Anisotropic two-mode Rabi model: bounds on ⟨b†b⟩

A doublet (σz = ±1, σ₊ = σ₋† = |↑⟩⟨↓|) couples to untruncated oscillators a and b. In units of a's quantum,
H = a†a + 0.5b†b + 0.25σz + 0.3(abσ₊ + a†b†σ₋) + 0.1(a†b†σ₊ + abσ₋).
Enclose ⟨b†b⟩ in the lowest of the states that H connects to |0,0,↑⟩ (no quanta in a, none in b).

Bounds are rounded outwards (lower ones down, upper ones up), and pivots are rounded down. Widths come from the printed numbers.

abσ₋ annihilates |0,0,↑⟩, and a†b†σ₋ and a†b†σ₊ alternately generate |0,0,↑⟩, |1,1,↓⟩, |2,2,↑⟩, |3,3,↓⟩, |4,4,↑⟩, …. In this chain d(n) = ⟨n|H|n⟩ and β(n) = ⟨n−1|H|n⟩², counting sites from 0.
|2j,2j,↑⟩: d(2j) = 2j + 0.5(2j) + 0.25 = 3j + 0.25, β(2j) = 0.01(2j)².
|2j+1,2j+1,↓⟩: d(2j+1) = (2j+1) + 0.5(2j+1) − 0.25 = 3j + 1.25, β(2j+1) = 0.09(2j+1)².
Thus d = 0.25, 1.25, 3.25, 4.25, 6.25, 7.25, 9.25, 10.25, … and β = 0, 0.09, 0.04, 0.81, 0.16, 2.25, 0.36, 4.41, ….

The lowest state is a trial state for H + εb†b, whose lowest level therefore obeys E(ε) ≤ E(0) + ε⟨b†b⟩. So E(0) is needed from above, and E(±ε) from below. The state ψ = (50, −14, 1) has Σψ² = 2697 and Σdψ² = 625 + 245 + 3.25 = 873.25, and the links subtract 2(700√0.09 + 14√0.04) ≥ 425.6, so ⟨H⟩ ≤ (873.25 − 425.6)/2697 ≤ 0.166. Its own value of b†b, (196 + 2)/2697 ≈ 0.0734, is no bound.

For ε = 0.05, d(2j) = 3.1j + 0.25 and d(2j+1) = 3.1j + 1.3. For any weight q > 0, a link can lower the energy by at most qψ(n)² + (β/q)ψ(n−1)², by a completed square. So H ≥ diag R, with R(n) = d(n) − q(n) − β(n+1)/q(n+1) and q(0) = 0. The weights q(2j) = 1.25(2j) and q(2j+1) = 1.25(2j+1) give
R(2j) = 3.1j + 0.25 − 1.25(2j) − 0.072(2j+1) = 0.456j + 0.178,
R(2j+1) = 3.1j + 1.3 − 1.25(2j+1) − 0.008(2j+2) = 0.584j + 0.034.
Beyond site 3, R(n) ≥ R(4) = 1.09 ≥ x = 0.1693, so there the pivots of H − x, eliminated inwards by p(n) = d(n) − x − β(n+1)/p(n+1), are at least q(n). From q(4) = 5, rounding down:
p(3): 4.2307 − 0.16/5 → 4.1987
p(2): 3.1807 − 0.81/4.1987 → 2.9877
p(1): 1.1307 − 0.04/2.9877 → 1.1173
p(0): 0.0807 − 0.09/1.1173 → 0.0001
All are positive, so E(0.05) ≥ 0.1693.

For ε = −0.05, d(2j) = 2.9j + 0.25 and d(2j+1) = 2.9j + 1.2. The same q gives R(2j) = 0.256j + 0.178 and R(2j+1) = 0.384j − 0.066. Beyond site 3, R(n) ≥ R(4) = 0.69 ≥ x = 0.1619, and from q(4) = 5:
p(3): 3.9381 − 0.16/5 → 3.9061
p(2): 2.9881 − 0.81/3.9061 → 2.7807
p(1): 1.0381 − 0.04/2.7807 → 1.0237
p(0): 0.0881 − 0.09/1.0237 → 0.0001
So E(−0.05) ≥ 0.1619.

Hence ⟨b†b⟩ ≥ (0.1693 − 0.166)/0.05 = 0.066 and ⟨b†b⟩ ≤ (0.166 − 0.1619)/0.05 = 0.082. With more digits in the energies, and ⟨b†b⟩ ≈ 0.0736 as the scale:
last site kept | ε | lower | upper | width/⟨b†b⟩
1 | ±0.1 | 0.056 | 0.091 | 0.48
1 | ±0.01 | −0.05 | 0.19 | 3.3
1 | ±0.001 | −1.09 | 1.23 | 32
3 | ±0.1 | 0.067 | 0.081 | 0.19
3 | ±0.01 | 0.0729 | 0.0743 | 0.019
3 | ±0.001 | 0.0729 | 0.0742 | 0.018
5 | ±0.1 | 0.067 | 0.081 | 0.19
5 | ±0.01 | 0.0729 | 0.0742 | 0.018
5 | ±0.001 | 0.07351 | 0.07364 | 0.0018

The curvature −E″(0) ≈ 0.12 adds about 0.12|ε| to the width at small ε, while errors in the energies are divided by |ε|. From the row with last site 5 and ε = ±0.001, 0.07351 ≤ ⟨b†b⟩ ≤ 0.07364.